Lattice gas on the square-octagon lattice, with V₁, V₂, V₃ and V₅

The infinite square-octagon lattice consists of the integer points (x, y) with exactly one coordinate divisible by 3, with metric R² = x² + y². Each site has an occupation n = 0 or 1, and H = Σ V nᵢnⱼ, counting each pair once, with couplings labelled by symmetry class.

class | R² | example | pairs per site
1 | 1 | (1,0) to (2,0) | 1/2
2 | 2 | (1,0) to (0,1) | 1
3 | 4 | (−1,0) to (1,0) | 1/2
5 | 8 | (2,0) to (0,2) | 1

Bound the least energy per site E₀ at each density θ from 0 to 1/2, for (V₁, V₂, V₃, V₅) = (3, 2, 1, −1), (12, 4, 3, −1), (6, 3, 1, −1) and (6, 1, 6, −1).

With spatial averages θ = ⟨n⟩ and P = ⟨nᵢnⱼ⟩, the energy per site is E = (1/2)V₁P₁ + V₂P₂ + (1/2)V₃P₃ + V₅P₅. An inequality that holds in every state of a small cluster can be averaged over all the cluster's symmetry images. That makes it a linear constraint on these moments in any configuration, periodic or not. Below, a, b, c, … are the values on a cluster's sites, in order, and brackets give the classes of their pairs. Coexisting domains of two structures attain the chord between their points (θ, E). Kanamori's method proves a chord to be E₀ by writing E minus the chord as a sum of nonnegative terms.

For (3, 2, 1, −1), E = (3/2)P₁ + 2P₂ + (1/2)P₃ − P₅. A search of periodic cells suggests these structures, with moments (θ, P₁, P₂, P₃, P₅):
I: the empty lattice; (0, 0, 0, 0, 0); E = 0
II: particles only at (4,0), (0,1), (2,3), (0,5), with periods (6,−3), (3,6) (20-site cell); (1/5, 0, 0, 0, 1/5); E = −1/5
III: particles only where 2x + 3y ≡ 0, 2, 10 mod 12 (16-site cell); (1/4, 0, 0, 1/8, 1/4); E = −3/16
IV: particles only where 2x + 3y ≡ 0, 4 mod 6 (8-site cell); (3/8, 0, 0, 1/4, 1/4); E = −1/8
V: particles only where y ≡ 0 mod 2 (8-site cell); (1/2, 1/4, 0, 1/2, 1/2); E = 1/8

On the pair a (2,0), b (0,2) [in class 5], L₁ = ⟨b(1−a)⟩ = θ − P₅ ≥ 0.
Chord I–II is exact, as E + θ = L₁ + (3/2)P₁ + 2P₂ + (1/2)P₃ ≥ 0.
On the 6-site cluster a (0,−1), b (−1,0), c (1,0), d (2,0), e (0,1), f (0,2), add these lines, whose means follow the arrows:
  d + f − (a + b + c + e) → −2θ
  2(cd + ef) → 4P₁
  ab + ac + be + ce → 4P₂
  ae + bc → 2P₃
  −3df → −3P₅
  ad + bf − (cf + de) → 0, in a further class 4, with R² = 5
Over 2⁶ states the least sum is −1, so L₂ = 1 − 2θ + 4P₁ + 4P₂ + 2P₃ − 3P₅ ≥ 0.
Chord II–III is exact, as E − ((1/4)θ − 1/4) = (1/4)L₁ + (1/4)L₂ + (1/2)P₁ + P₂ ≥ 0.
On a (1,0), b (2,0), c (0,1), d (3,1), e (0,2), f (3,2), add:
  e + f − (c + d) → 0
  2ab + ce + df → 4P₁
  ac + bd → 2P₂
  −2(af + be) → −4P₅
  cd − ef → 0, in a further class 6′, with R² = 9
Over 2⁶ states the least sum is −1, so L₃ = 1 + 4P₁ + 2P₂ − 4P₅ ≥ 0.
Chord III–IV is exact, as E − ((1/2)θ − 5/16) = (1/4)L₂ + (1/16)L₃ + (1/4)P₁ + (7/8)P₂ ≥ 0.
On the square a (0,−1), b (−1,0), c (1,0), d (0,1) [ab, ac, bd, cd in class 2; ad, bc in 3], the integer N = a+b+c+d has ⟨N⟩ = 4θ and ⟨N²⟩ = 4θ + 8P₂ + 4P₃, so (N−1)(N−2) ≥ 0 gives L₄ = 1 − 4θ + 4P₂ + 2P₃ ≥ 0.
On a (2,0), b (0,2), c (0,1), d (1,0) [bc, da in 1; cd in 2; ab in 5], one of a = b, b ≠ c, c ≠ d, d ≠ a must fail. Their failure rates obey (2θ − 2P₅) + 2(1 − 2θ + 2P₁) + (1 − 2θ + 2P₂) ≥ 1, or L₅ = 1 − 2θ + 2P₁ + P₂ − P₅ ≥ 0.
Chord IV–V is exact, as E − (2θ − 7/8) = (1/8)L₃ + (1/4)L₄ + (1/2)L₅ + (1/4)P₂ ≥ 0.

So at chemical potential μ the ground state has θ = 1/5 for −1 < μ < 1/4, θ = 1/4 for 1/4 < μ < 1/2 and θ = 3/8 for 1/2 < μ < 2. A linear program at fixed θ also bounds E₀, starting from the range that the one-site moment leaves each term alone (Fréchet's inequalities). The table gives its bound at the θ of II, III, IV and V as larger clusters are admitted, and the worst gap there, relative to the 5/8 by which V beats a random arrangement with the same θ, which has E = 3/4.

θ | 1/5 | 1/4 | 3/8 | 1/2 | gap
each term alone (Fréchet) | −1/5 | −1/4 | −3/8 | −1/2 | 100%
plus L on ≤ 4 sites | −1/5 | −1/4 | −5/32 | 1/8 | 10%
plus L on ≤ 6 sites | −1/5 | −3/16 | −1/8 | 1/8 | 0

For (12, 4, 3, −1), E = 6P₁ + 4P₂ + (3/2)P₃ − P₅. The candidates are:
I: θ = 0, E = 0
II: θ = 1/5, E = −1/5
VI: particles only at (0,1), (1,3), (0,5), with periods (3,0), (0,9) (12-site cell); (1/4, 0, 0, 0, 1/6); E = −1/6
IV: θ = 3/8, E = 1/8
VII: particles only where x − y ≡ 1 mod 3 (4-site cell); (1/2, 0, 1/4, 0, 1/4); E = 3/4

Chord I–II is exact, as E + θ = L₁ + 6P₁ + 4P₂ + (3/2)P₃ ≥ 0.
Chord II–VI is exact, as E − ((2/3)θ − 1/3) = (1/3)L₂ + (14/3)P₁ + (8/3)P₂ + (5/6)P₃ ≥ 0.
Chord VI–IV is exact, as E − ((7/3)θ − 3/4) = (1/3)L₂ + (5/12)L₄ + (14/3)P₁ + P₂ ≥ 0.
Chord IV–VII is exact, as E − (5θ − 7/4) = (3/4)L₄ + L₅ + 4P₁ ≥ 0.
So θ = 1/5 for −1 < μ < 2/3, θ = 1/4 for 2/3 < μ < 7/3 and θ = 3/8 for 7/3 < μ < 5. At θ = 1/2 the linear program's bound, with Fréchet's inequalities always kept, drops from 3/4 to 0 without L₄ and 1/2 without L₅. No other single L matters there.

For (6, 3, 1, −1), E = 3P₁ + 3P₂ + (1/2)P₃ − P₅. The candidates are:
I: θ = 0, E = 0
II: θ = 1/5, E = −1/5
III: θ = 1/4, E = −3/16
IV: θ = 3/8, E = −1/8
VIII: particles only where 3x + y ≡ 0, 1, 5 mod 6 (8-site cell); (1/2, 0, 0, 1/2, 0); E = 1/4

Chord I–II is exact, as E + θ = L₁ + 3P₁ + 3P₂ + (1/2)P₃ ≥ 0.
Chord II–III is exact, as E − ((1/4)θ − 1/4) = (1/4)L₁ + (1/4)L₂ + 2P₁ + 2P₂ ≥ 0.
Chord III–IV is exact, as E − ((1/2)θ − 5/16) = (1/4)L₂ + (1/16)L₃ + (7/4)P₁ + (15/8)P₂ ≥ 0.
Chord IV–VIII is exact, as E − (3θ − 5/4) = (1/4)L₄ + L₅ + P₁ + P₂ ≥ 0.
So θ = 1/5 for −1 < μ < 1/4, θ = 1/4 for 1/4 < μ < 1/2 and θ = 3/8 for 1/2 < μ < 3. At θ = 1/2 the linear program's bound drops from 1/4 to 0 without L₄ and 0 without L₅. No other single L matters there.

For (6, 1, 6, −1), E = 3P₁ + P₂ + 3P₃ − P₅. The candidates are:
I: θ = 0, E = 0
II: θ = 1/5, E = −1/5
IX: particles only where x − y ≡ 1, 5 mod 9 (12-site cell); (1/3, 0, 1/6, 0, 1/3); E = −1/6
VII: θ = 1/2, E = 0

Chord I–II is exact, as E + θ = L₁ + 3P₁ + P₂ + 3P₃ ≥ 0.
Chord II–IX is exact, as E − ((1/4)θ − 1/4) = (1/4)L₁ + (1/4)L₂ + 2P₁ + (5/2)P₃ ≥ 0.
On a (−1,0), b (1,0), c (2,0), d (0,1), e (0,2), add:
  c − (a + b + d) → −2θ
  2de + bc → 3P₁
  ad + bd → 2P₂
  ab → P₃
  −2ce → −2P₅
  ae − cd → 0, in class 4
Over 2⁵ states the least sum is −1, so L₆ = 1 − 2θ + 3P₁ + 2P₂ + P₃ − 2P₅ ≥ 0.
Chord IX–VII is exact, as E − (θ − 1/2) = (1/2)L₆ + (3/2)P₁ + (5/2)P₃ ≥ 0.
So θ = 1/5 for −1 < μ < 1/4 and θ = 1/3 for 1/4 < μ < 1.

The searches whose results were kept took 0.2 s, with candidate clusters and inequalities already listed.